Tsirelson's bound for a Bell operator with 5 + 4 observables

Hermitian operators Aᵢ on one system and Bⱼ on another all square to 1. Let E₀ be the least mean of H over all such operators and all states. Does the bound for numbers ±1 still hold?
  (a) H = A₁(B₁ + B₂ + B₄) + A₂(B₁ + B₂ − B₄) + A₃(B₁ − B₂ + B₄) + A₄(B₁ + B₃ + B₄) + A₅(B₂ − B₃ + B₄)
  (b) H = A₁(B₁ + B₂ + B₄) + A₂(B₁ − B₂ + B₄) + A₃(B₁ − B₂ − B₄) + A₄(B₁ + B₃ − B₄) + A₅(B₂ − B₃ − B₄)
  (c) H = A₁(2B₁ + 2B₂ + B₄) + A₂(2B₁ + 2B₂ − B₄) + A₃(2B₁ + B₂ − B₄) + A₄(B₁ − 2B₃ + 2B₄) + A₅(B₂ + 2B₃ + 2B₄)

Bounds are rounded outwards (lower ones down, upper ones up). Percentages come from the rounded numbers as printed.

(a) Write H = Σ AᵢCᵢ. With numbers ±1, the best A's give −Σ|Cᵢ|, and B₁ = 1 loses nothing. The signs of the B's give Σ|Cᵢ| = 9 for ++++, 7 for +++−, 9 for ++−+, 7 for ++−−, 9 for +−++, 7 for +−+−, 7 for +−−+, 5 for +−−−. So classically H ≥ −9.

For operators, with braces for anticommutators,
  C₁² = 3 + {B₁, B₂} + {B₁, B₄} + {B₂, B₄}
  C₂² = 3 + {B₁, B₂} − {B₁, B₄} − {B₂, B₄}
  C₃² = 3 − {B₁, B₂} + {B₁, B₄} − {B₂, B₄}
  C₄² = 3 + {B₁, B₃} + {B₁, B₄} + {B₃, B₄}
  C₅² = 3 − {B₂, B₃} + {B₂, B₄} − {B₃, B₄}
Weights are chosen roughly in proportion to 1/√⟨Cᵢ²⟩ at a numerical minimum of ⟨H⟩. The anticommutators cancel or fit into squares: W = 2C₁² + 3C₂² + 2C₃² + 2C₄² + 2C₅² = 33 + 3{B₁, B₂} + 2{B₁, B₃} + 3{B₁, B₄} − 2{B₂, B₃} − {B₂, B₄} = 46 − [2(−B₁ + B₂ + B₃)² + (−B₁ + B₂ + B₄)² + 2(B₁ − B₄)²] ≤ 46. As ⟨AᵢCᵢ⟩² ≤ ⟨Cᵢ²⟩, Cauchy–Schwarz gives ⟨H⟩² ≤ (1/2 + 1/3 + 1/2 + 1/2 + 1/2)·46 = 322/3, and E₀ ≥ −10.3602.

In a singlet, spin components along unit vectors a and b have the mean product −a·b, so an Aᵢ along Cᵢ gives minus its length. With Pauli matrices Z and X, take B₁ = Z, B₂ = (5/13)Z + (12/13)X, B₃ = −X, B₄ = (12/13)Z − (5/13)X. Then
  C₁ = (30/13)Z + (7/13)X, of length √949/13
  C₂ = (6/13)Z + (17/13)X, of length 5√13/13
  C₃ = (20/13)Z − (17/13)X, of length √689/13
  C₄ = (25/13)Z − (18/13)X, of length √949/13
  C₅ = (17/13)Z + (20/13)X, of length √689/13
and ⟨H⟩ ≤ −10.1643, which breaks the classical bound.

Hence −10.3602 ≤ E₀ ≤ −10.1643, a gap of 17% of the trial state's violation of the classical bound (10.1643 − 9 = 1.1643).

(b) The signs of the B's give Σ|Cᵢ| = 7 for ++++, 7 for +++−, 7 for ++−+, 7 for ++−−, 9 for +−++, 9 for +−+−, 7 for +−−+, 7 for +−−−. So classically H ≥ −9.

For operators,
  C₁² = 3 + {B₁, B₂} + {B₁, B₄} + {B₂, B₄}
  C₂² = 3 − {B₁, B₂} + {B₁, B₄} − {B₂, B₄}
  C₃² = 3 − {B₁, B₂} − {B₁, B₄} + {B₂, B₄}
  C₄² = 3 + {B₁, B₃} − {B₁, B₄} − {B₃, B₄}
  C₅² = 3 − {B₂, B₃} − {B₂, B₄} + {B₃, B₄}
Then W = 3C₁² + 2C₂² + 2C₃² + 2C₄² + 2C₅² = 33 − {B₁, B₂} + 2{B₁, B₃} + {B₁, B₄} − 2{B₂, B₃} + {B₂, B₄} = 44 − [(−B₁ − B₂ + B₄)² + 2(B₁ − B₃)² + 2(B₂ + B₃)²] ≤ 44. So ⟨H⟩² ≤ (1/3 + 1/2 + 1/2 + 1/2 + 1/2)·44 = 308/3, and E₀ ≥ −10.1325.

Take B₁ = Z, B₂ = −(4/5)Z − (3/5)X, B₃ = (12/13)Z + (5/13)X, B₄ = (5/13)Z − (12/13)X. Then
  C₁ = (38/65)Z − (99/65)X, of length √11245/65
  C₂ = (142/65)Z − (21/65)X, of length √20605/65
  C₃ = (92/65)Z + (99/65)X, of length √18265/65
  C₄ = (20/13)Z + (17/13)X, of length √689/13
  C₅ = −(137/65)Z − (4/65)X, of length 17√65/65
and ⟨H⟩ ≤ −10.0467, which breaks the classical bound.

Hence −10.1325 ≤ E₀ ≤ −10.0467, a gap of 8.2% of the trial state's violation of the classical bound (10.0467 − 9 = 1.0467).

(c) The signs of the B's give Σ|Cᵢ| = 16 for ++++, 16 for +++−, 16 for ++−+, 16 for ++−−, 6 for +−++, 8 for +−+−, 8 for +−−+, 10 for +−−−. So classically H ≥ −16.

For operators,
  C₁² = 9 + 4{B₁, B₂} + 2{B₁, B₄} + 2{B₂, B₄}
  C₂² = 9 + 4{B₁, B₂} − 2{B₁, B₄} − 2{B₂, B₄}
  C₃² = 6 + 2{B₁, B₂} − 2{B₁, B₄} − {B₂, B₄}
  C₄² = 9 − 2{B₁, B₃} + 2{B₁, B₄} − 4{B₃, B₄}
  C₅² = 9 + 2{B₂, B₃} + 2{B₂, B₄} + 4{B₃, B₄}
Then W = 4C₁² + 4C₂² + 6C₃² + 5C₄² + 5C₅² = 198 + 44{B₁, B₂} − 10{B₁, B₃} − 2{B₁, B₄} + 10{B₂, B₃} + 4{B₂, B₄} = 293 − [2(B₁ − 2B₂ + B₄)² + (1/3)(10B₁ − 10B₂ + 3B₃)² + (20/3)(B₁ − B₂)²] ≤ 293. So ⟨H⟩² ≤ (1/4 + 1/4 + 1/6 + 1/5 + 1/5)·293 = 4688/15, and E₀ ≥ −17.6787.

Take B₁ = Z, B₂ = Z, B₃ = (1/2)Z + (√3/2)X, B₄ = (1/2)Z − (√3/2)X. Then
  C₁ = (9/2)Z − (√3/2)X, of length √21
  C₂ = (7/2)Z + (√3/2)X, of length √13
  C₃ = (5/2)Z + (√3/2)X, of length √7
  C₄ = Z − 2√3 X, of length √13
  C₅ = 3Z, of length 3
and ⟨H⟩ = −3 − √7 − 2√13 − √21 ≤ −17.4394, which breaks the classical bound.

Hence −17.6787 ≤ E₀ ≤ −17.4394, a gap of 17% of the trial state's violation of the classical bound (17.4394 − 16 = 1.4394).